Ising model on the lattice of corner-sharing octahedra: how to share the energy among clusters

The infinite lattice of corner-sharing octahedra consists of the integer points (x, y, z) with exactly one odd coordinate, with metric R² = x² + y² + z². Each site has a spin σ = ±1, and H = Σ J σᵢσⱼ, counting each pair once, with couplings labelled by symmetry class.

class | R² | example | pairs per site
1 | 2 | (1,0,0) to (0,1,0) | 4
2 | 4 | (0,1,0) to (2,1,0), ends share 2 class-1 neighbours | 2
2′ | 4 | (−1,0,0) to (1,0,0), ends share 4 class-1 neighbours | 1

Bound the ground-state energy per site, E₀, for (J₁, J₂, J₂′) = (12, 3, 5), (3, 1, −2) and (4, 3, 1).

With spatial averages C = ⟨σᵢσⱼ⟩, the energy per site is E = 4J₁C₁ + 2J₂C₂ + J₂′C₂′. If a cluster's energy ε averages to E over its symmetry images, then E₀ ≥ min ε. Equal shares divide each coefficient by the number of such terms in the cluster. Optimized shares, from a linear program, move weight between terms that are congruent under the lattice's symmetries. Consistent marginals also allow differences of congruent products that are not in H, which average to zero too. Every bound is checked exactly on all states. The clusters need not be nested, and a site's letter also stands for its value.

sites | cluster | terms in C₁, C₂, C₂′ | states up to symmetry
5 | a (0,−1,0), b (2,−1,0), c (1,0,0), d (0,1,0), e (2,1,0) | 4, 2, 2 | 14
8 | a (0,0,−1), b (2,0,−1), c (0,−1,0), d (2,−1,0), e (0,1,0), f (2,1,0), g (0,0,1), k (2,0,1) | 8, 4, 4 | 34
9 | a (0,0,−1), b (2,0,−1), c (0,−1,0), d (2,−1,0), e (1,0,0), f (0,1,0), g (2,1,0), k (0,0,1), l (2,0,1) | 16, 4, 4 | 68
11 | a (0,0,−1), b (2,0,−1), c (0,−1,0), d (2,−1,0), e (−1,0,0), f (1,0,0), g (3,0,0), k (0,1,0), l (2,1,0), m (0,0,1), o (2,0,1) | 24, 4, 6 | 246
12 | a (0,0,−1), b (2,0,−1), c (0,2,−1), d (2,2,−1), e (1,0,0), f (0,1,0), g (2,1,0), k (1,2,0), l (0,0,1), m (2,0,1), o (0,2,1), p (2,2,1) | 20, 10, 4 | 354

The 5-site cluster can be checked by hand. The table below lists its states up to symmetry and a flip of all spins, with their sums of the terms in C₁, C₂, C₂′, and their energies.
For (12, 3, 5), equal shares for (C₁, C₂, C₂′) are (12, 3, 5/2), which gives ε₁ ≥ −37.
For (3, 1, −2), equal shares are (3, 1, −1), which gives ε₂ ≥ −12.
For (4, 3, 1), equal shares are (4, 3, 1/2), which gives ε₃ ≥ −9.

abcde | sums of its terms | 2ε₁ | ε₂ | 2ε₃
+++++ | 4, 2, 2 | 118 | 12 | 46
++++− | 2, 0, 0 | 48 | 6 | 16
+++−− | 0, 2, −2 | 2 | 4 | 10
++−++ | −4, 2, 2 | −74 | −12 | −18
++−+− | −2, 0, 0 | −48 | −6 | −16
+−++− | 0, −2, 2 | −2 | −4 | −10
+−+−+ | 0, −2, −2 | −22 | 0 | −14

For (12, 3, 5), take σ = −1 only at (0,1,0), (1,2,0), (0,0,1), (1,2,2), (0,3,2), (0,0,3), with periods (2,0,2), (2,0,−2), (0,4,0) (12-site cell). Its moments (C₁, C₂, C₂′) are (−1/3, −1/3, 1/3), so E₀ ≤ −49/3. The table gives a lowest state of each cluster under equal shares, and its lower bounds. Gaps, in brackets, are relative to the ordering energy (a uniformly random configuration’s energy minus this one’s), 49/3. Consistent marginals gain nothing over optimized shares on these clusters. An entry “same” repeats the bound to its left.

sites | lowest state | equal | optimized
5 | ++−++ | −37 (127%) | same
8 | +−−+−++− | −49 (200%) | same
9 | +−−++−++− | −25 (53%) | −49/3
11 | +−−++−+−++− | −61/3 (24%) | −49/3
12 | +++−−−+++−−− | −102/5 (25%) | −59/3 (20%)

So E₀ = −49/3. On 9 sites equal shares pick +−−++−++−, which, averaged over the cluster's symmetries, gives ⟨ae⟩ = 0 but ⟨ac⟩ = −1, although these are congruent.

For (3, 1, −2), take σ = −1 only at (0,1,0), (1,2,0), (0,3,0), (0,0,1), (1,2,2), (0,0,3), with periods (2,0,2), (2,0,−2), (0,4,0) (12-site cell). Its moments are (−1/3, −1/3, 1), so E₀ ≤ −20/3. Gaps, in brackets, are relative to the ordering energy, 20/3. Consistent marginals gain nothing over optimized shares on these clusters.

sites | lowest state | equal | optimized
5 | ++−++ | −12 (80%) | same
8 | +−−+−++− | −16 (140%) | same
9 | +−−++−++− | −10 (50%) | −20/3
11 | +−−++++−++− | −8 (20%) | −20/3
12 | ++++−−−−++++ | −36/5 (8.0%) | −20/3

So E₀ = −20/3.

For (4, 3, 1), take σ = −1 only where x − y + z ≡ 1 mod 4 (6-site cell). Its moments are (0, −1, −1), so E₀ ≤ −7. Gaps, in brackets, are relative to the ordering energy, 7. Consistent marginals gain nothing over optimized shares on these clusters.

sites | lowest state | equal | optimized
5 | ++−++ | −9 (29%) | same
8 | +−−+−++− | −21 (200%) | same
9 | +−−++−++− | −13 (86%) | −7
11 | +−−++−+−++− | −11 (57%) | −7
12 | +−−++−−+−++− | −39/5 (11%) | −23/3 (9.5%)

So E₀ = −7.

The linear programs for the two largest clusters took 0.07 s on 11 sites and 0.09 s on 12 sites.